Bounds from concavity in the extended Hubbard model on a chain with triangles, four-rings and four sites per cell at n = 1

Spin-½ electrons move on an infinite one-dimensional lattice with sites A, B, C and D in each cell. Each cell's bonds, with the far end's cell offset in brackets, are of four types:
  α: A–C, A–D, B–C, B–D
  β: C–D
  γ: A–B(1)
  δ: C–C(1), D–D(1)
Coordination numbers are 3 for A and B, and 5 for C and D.

  H = Σ_bonds [−t T_ij + V q_i q_j] + Σ_sites (U/2) q_i²,

with T_ij = Σ_σ (c†_iσ c_jσ + h.c.) and q_i = n_i − 1. Here t = 1, V = 0.5 and U = 8. There is n = 1 electron per site, and e is the ground-state energy per site. What do energy bounds at other values of U prove about w = ⟨∂H/∂U⟩ per site, in any ground state at U = 8?

Bounds on e and w are rounded outwards (lower ones down, upper ones up). Gaps come from the printed numbers.

Here w = 0.25⟨q_i² on A and B⟩ + 0.25⟨q_i² on C and D⟩, averaged over equivalent terms. The ground state at U = 8 is a trial state at any other U, so e(U) ≤ e(8) + (U − 8)w. A lower bound at a larger U therefore limits w from below, and one at a smaller U from above.

Lower bounds come from Anderson's argument. In a symmetry-averaged state equivalent terms have equal means, so one cell of H − μ Σ q_i has the same mean as any cluster operator h with the same total coefficient for each type of term. That mean is at least the lowest level of h over all particle numbers, or the sum of these if several clusters share h. The equivalent sites are A ~ B and C ~ D. The coefficients are optimized on the sites A0 C0 D0 B1 (I) and A0 C0 B1 C1 (II), and then on A0 B0 C0 D0 A1 B1 C1 D1, there with T_ij and S_i·S_j allowed on further pairs (S_i the spin at i), in 4 s a point. Sites are named by position, so B1 is site B of cell 1. Upper bounds are from matrix-product states of bond dimension up to 56. The gap between the two is given relative to the energy that the upper bound gains over uncorrelated sites, filled at random so as to minimize just the on-site terms. These have energy 0.

At U = 8, with sites numbered from 1 as listed, the coefficients on four sites, at μ = −0.07, round to
  h on I = −2.4(T_12 + T_13)/2 − T_23 − 0.24 T_14 + 5.5 q_1² + 0.35 q_4² + 2.75(q_2² + q_3²)/2 + 1.38(q_1 q_2 + q_1 q_3)/2 + 0.5 q_2 q_3 + 2.94 q_1 q_4 + 0.26 q_4 − 2.58(q_2 + q_3)/2.
  h on II = −1.6(T_12 + T_34)/2 − 0.76 T_13 − 2 T_24 + 2.15(q_1² + q_3²)/2 + 5.25(q_2² + q_4²)/2 + 0.62(q_1 q_2 + q_3 q_4)/2 − 2.44 q_1 q_3 + q_2 q_4 − 0.12(q_1 + q_3)/2 + 2.72(q_2 + q_4)/2.
With 0, 1, 2, … electrons the lowest levels are about 15.74, 5.39, 0.14, −1.635, −1.636, −1.642, −0.69, 0.98, 11.10 on I; 3.98, −0.72, −3.045, −2.45, −3.051, −2.40, −3.049, 1.80, 9.18 on II. The proved minima give e ≥ [−1.6419 − 3.0510]/4 ≥ −1.174. A separate certificate, not shown, has less rounded coefficients, and its own minima over all particle numbers give −1.172.

At U = 16, the coefficients on four sites, at μ = −0.1, round to
  h on I = −3.01(T_12 + T_13)/2 − T_23 − 0.74 T_14 + 14.67 q_1² − 0.13 q_4² + 5.39(q_2² + q_3²)/2 + 1.6(q_1 q_2 + q_1 q_3)/2 + 0.5 q_2 q_3 + 2.04 q_1 q_4 + 0.22 q_1 + 0.01 q_4 − 3.37(q_2 + q_3)/2.
  h on II = −0.99(T_12 + T_34)/2 − 0.26 T_13 − 2 T_24 + 1.46(q_1² + q_3²)/2 + 10.61(q_2² + q_4²)/2 + 0.4(q_1 q_2 + q_3 q_4)/2 − 1.54 q_1 q_3 + q_2 q_4 − 0.03(q_1 + q_3)/2 + 3.57(q_2 + q_4)/2.
The levels are about 27.21, 8.70, 2.07, −1.173, −1.168, −1.168, −0.41, 2.11, 20.93 on I; 8.39, 1.64, −1.619, −1.05, −1.614, −1.04, −1.621, 5.16, 15.47 on II. The proved minima give e ≥ [−1.1731 − 1.6206]/4 ≥ −0.699. A separate certificate with less rounded coefficients gives −0.696.

The table's other lower bounds, including all those on 8 sites, come from separate certificates that are not shown. Unless stated otherwise, what follows uses the better lower bound in each row.
U | lower bound, 4 sites | lower bound, 8 sites | upper bound | gap
0 | −2.374 | −1.971 | – | –
2 | −1.918 | −1.468 | – | –
4 | −1.620 | −1.112 | −0.849 | 31%
6 | −1.372 | −0.880 | – | –
8 | −1.172 | −0.720 | −0.501 | 44%
12 | −0.884 | −0.521 | – | –
16 | −0.696 | −0.404 | −0.265 | 52%
24 | −0.478 | −0.275 | – | –
32 | −0.361 | −0.208 | – | –

The chords from U = 8 are:
  to 0: w ≤ (−0.501 + 1.971)/8 ≤ 0.184
  to 2: w ≤ (−0.501 + 1.468)/6 ≤ 0.162
  to 4: w ≤ (−0.501 + 1.112)/4 ≤ 0.153
  to 6: w ≤ (−0.501 + 0.880)/2 ≤ 0.190
  to 12: w ≥ (−0.521 + 0.501)/4 ≥ −0.005
  to 16: w ≥ (−0.404 + 0.501)/8 ≥ 0.012
  to 24: w ≥ (−0.275 + 0.501)/16 ≥ 0.014
  to 32: w ≥ (−0.208 + 0.501)/24 ≥ 0.012
So 0.014 ≤ w ≤ 0.153, from U = 24 and 4. The trial state has 0.054 (uncertified). With four sites the range is 0.005 to 0.235. The short chord to 12 is not the best, and over so small a step the gap 0.219 amounts to 0.055 in w.

At U = 4 the best chords go to 12 and 0: w ≥ (−0.521 + 0.849)/8 ≥ 0.041 and w ≤ (−0.849 + 1.971)/4 ≤ 0.281, against 0.146 in the trial state.
At U = 16 the best chords go to 32 and 8: w ≥ (−0.208 + 0.265)/16 ≥ 0.003 and w ≤ (−0.265 + 0.720)/8 ≤ 0.057, against 0.016 in the trial state.
These two ranges overlap, so they do not prove that w changes at all. Concavity also fills in the table: e(10) is at least the average of −0.720 and −0.521, so at least −0.621, and at most −0.501 + 2 × (0.153) ≤ −0.195.